Delsarte–Yudin and Cohn–Woo three-point bounds for 23 particles on the sphere S³ with the long-range repulsion −r

N = 23 classical particles lie on the unit sphere in ℝ⁴, and r is the chord between two. The energy E sums −r over all 253 pairs, and E₀ is its minimum.

Bounds are rounded outwards (lower ones down, upper ones up). The percentages that pairs and triples leave or close come from the printed bounds.

With t = x·y = 1 − r²/2, a pair has f(t) = −(2 − 2t)^(1/2). The zonal polynomials of S³ are P₁ = t, P₂ = (4t² − 1)/3, P₃ = 2t³ − t, P₄ = (16t⁴ − 12t² + 1)/5, P₅ = (16t⁵ − 16t³ + 3t)/3, P₆ = (64t⁶ − 80t⁴ + 24t² − 1)/7, … By the addition theorem, each structure factor S_k = 1 + (2/23) Σ_pairs P_k(t) is a sum of squares. For h = Σ c_k P_k,
E = 264.5 c₀ − 11.5 h(1) + Σ_pairs (f − h) + 11.5 Σ_(k≥1) c_k S_k,
so E₀ ≥ 264.5 c₀ − 11.5 h(1) if h ≤ f and c₁, c₂, … ≥ 0.

Where should h touch f? The uniform moments are ⟨t^j⟩ = 0, 1/4, 0, 1/8, 0, 5/64, … If S₁ to S_m vanished, a particle's 22 partners would have Σ t^j = 23⟨t^j⟩ − 1 = −1, 19/4, −1, 15/8, −1, 51/64, … up to j = m. Rule m, the Gauss or Radau quadrature for these sums, puts w partners at each root t of a polynomial. As f's derivatives are nonnegative, its Hermite interpolant there is an h ≤ f. Each has c_k ≥ 0, and proves E₀ ≥ 11.5 Σ w f. The last column is the rule's own 1 + Σ w P_(m+1)(t), which no real configuration can make negative. All entries are calculated from the unrounded t and w.
m | polynomial | t (w) | f(t) | lower bound | S_(m+1)
1 | 22t + 1 | −1/22 (22) | −1.446 | −365.84 | −6.3
2 | (t + 1)(28t − 5) | −1 (4.18), 5/28 (17.82) | −2.000, −1.282 | −358.83 | −6.2
3 | 24t² + 4t − 5 | −0.547 (10.1), 0.381 (11.9) | −1.759, −1.113 | −356.651 | −2.3
4 | (t + 1)(30t² − 2t − 5) | −1 (1.28), −0.376 (10.87), 0.443 (9.86) | −2.000, −1.659, −1.056 | −356.3398 | −1.0
5 | 18t³ + 12t² − 5t − 2 | −0.840 (2.8), −0.287 (10.01), 0.461 (9.18) | −1.918, −1.605, −1.039 | −356.2949 | 2.6
At m = 6, the rule has a root outside (−1, 1). Rule 5 has S₇ = 3.4, S₈ = −0.98, S₉ = 0, S₁₀ = 1.5, S₁₁ = 0.90. Imposing S_k ≥ 0 up to k = 20 gives −356.2907.

For an explicit h of degree 5, round the nodes to −0.8, −0.8, −0.3, −0.3, 0.5, 0.5 (doubled where h is tangent). Calculated unrounded and shown to 7 decimals, f's divided differences are
order 0: −1.8973666, −1.8973666, −1.6124515, −1.6124515, −1, −1
order 1: 0.5270463, 0.5698301, 0.6201737, 0.7655644, 1
order 2: 0.0855676, 0.1006872, 0.1817385, 0.2930445
order 3: 0.0302391, 0.0623472, 0.1391325
order 4: 0.0246985, 0.0590657
order 5: 0.0264362
h = −1.8973666 + 0.5270463(t + 0.8) + 0.0855676(t + 0.8)² + 0.0302391(t + 0.8)²(t + 0.3) + 0.0246985(t + 0.8)²(t + 0.3)² + 0.0264362(t + 0.8)²(t + 0.3)²(t − 0.5)
= −1.4144991 + 0.7054066t + 0.1763821t² + 0.1001732t³ + 0.0696402t⁴ + 0.0264362t⁵
= −1.3616986 + 0.7637545 P₁ + 0.1714591 P₂ + 0.0633047 P₃ + 0.0217625 P₄ + 0.0049568 P₅.
Here f − h = (t + 0.8)²(t + 0.3)²(t − 0.5)² f⁽⁶⁾(ξ)/720 ≥ 0, h(1) = −0.336461 and E₀ ≥ −356.300.

Could real particles follow rule 5? Call its shells A, B, C. The polynomials ℓ_a = Σ ℓ_ak P_k that are 1 on shell a and 0 on the others are 0.1638 − 0.2411 P₁ + 1.0437 P₂, 0.331 − 0.9181 P₁ − 1.815 P₂, 0.5052 + 1.1592 P₁ + 0.7713 P₂. Sums of their products would be uniform averages, so a pair in shell c, at t, would carry 23 Σ ℓ_ak ℓ_bk P_k(t)/n_k − ℓ_a(1)δ_bc − ℓ_b(1)δ_ac triangles with the other sides a and b, where n_k = 1, 4, 9 counts harmonics. The table uses the unrounded t and ℓ, and takes each triangle on one of its sides.
ab on c | Gram determinant | count
AA on A | −2.301 | 0.094
AB on A | −0.899 | −0.359
AC on A | 0.027 | 2.066
BB on A | −0.009 | 3.561
BC on A | 0.222 | 6.813
CC on A | −0.486 | 0.305
BB on B | 0.705 | 4.052
BC on B | 0.699 | 3.967
CC on B | 0.372 | 3.312
CC on C | 0.559 | 4.48
The count is negative for AB on A. The count is positive, although a negative determinant forbids the triangle, for AA on A, BB on A and CC on A.

For three distinct particles x, y, z let u = x·y, v = x·z, p = y·z − uv and q = (1 − u²)(1 − v²). The zonal polynomials of the azimuths about x become Q₀ = 1, Q₁ = p, Q₂ = (3p² − q)/2, Q₃ = (5p³ − 3pq)/2, Q₄ = (35p⁴ − 30p²q + 3q²)/8, Q₅ = (63p⁵ − 70p³q + 15pq²)/8, … Averaged over triples, M_k[i, j] = 21⟨u^i v^j Q_k⟩ + ⟨u^(i+j) (1 − u²)^k⟩ is positive semidefinite, by the same addition theorem, and the Gram determinant requires q ≥ p². A semidefinite program adds this up to total degree D, and interval arithmetic verifies its bound.
D | moments | nearest shells t (w) with w > 0.06, uncertified | lower bound | seconds
10 | 66 | …, −0.91 (1.3), −0.5 (5.2), −0.17 (6.3), 0.46 (8.8), 0.62 (0.1) | −356.2858 | 0.9
12 | 101 | …, −0.52 (4.4), −0.24 (5.7), −0.03 (1.4), 0.42 (5.2), 0.51 (3.8) | −356.2784 | 1.1
14 | 146 | …, −0.41 (5.7), −0.12 (4.3), 0.3 (1.1), 0.47 (7.7), 0.59 (0.3) | −356.2753 | 5.0
16 | 203 | …, −0.48 (5.9), −0.21 (3.3), −0.02 (2.4), 0.43 (5.6), 0.52 (3.1) | −356.2723 | 29

The best of 1000 numerical descents has, numerically, 6 kinds of site (6 + 4 + 4 + 4 + 4 + 1), with t from −1 to 0.593. Its verified energy gives −356.2723 ≤ E₀ ≤ −356.2506. Random positions average −343.60, so the correlation energy (the amount that the upper bound saves) is 12.65. Pairs alone leave 0.32% of the correlation energy. Triples close 12.2% of that at D = 10, 30.7% at D = 12, 38.4% at D = 14 and 45.9% at D = 16, leaving 0.17%.

At D = 12 the gain over pairs (uncertified) falls to 4% without M₁, 39% without M₂, 63% without M₃ and 94% without M₄. It stays above 95% without any one of q ≥ p², M₀ and M₅. These tests don't cover the other constraints. At D = 16, S₁ to S₉ are 0, 0.00014, 0, 0.0019, 0.078, 3.2, 1.3, 0.91, 0.13 in the relaxed optimum (where 0 means under 10⁻⁴) and 1.2×10⁻⁸, 6.7×10⁻⁵, 0.0052, 0.0085, 0.15, 3.5, 0.33, 1.6, 0.17 in the trial. On the trial, the certificate's slack comes from penalized triangles (30%), M₃ (18%), M₄ (17%), M₂ (13%), M₀ (8%), M₁ (6%) and smaller terms (8%). No pair's slack can exceed the gap, so interval bounds on it show that a ground state has every r ≥ 0.26.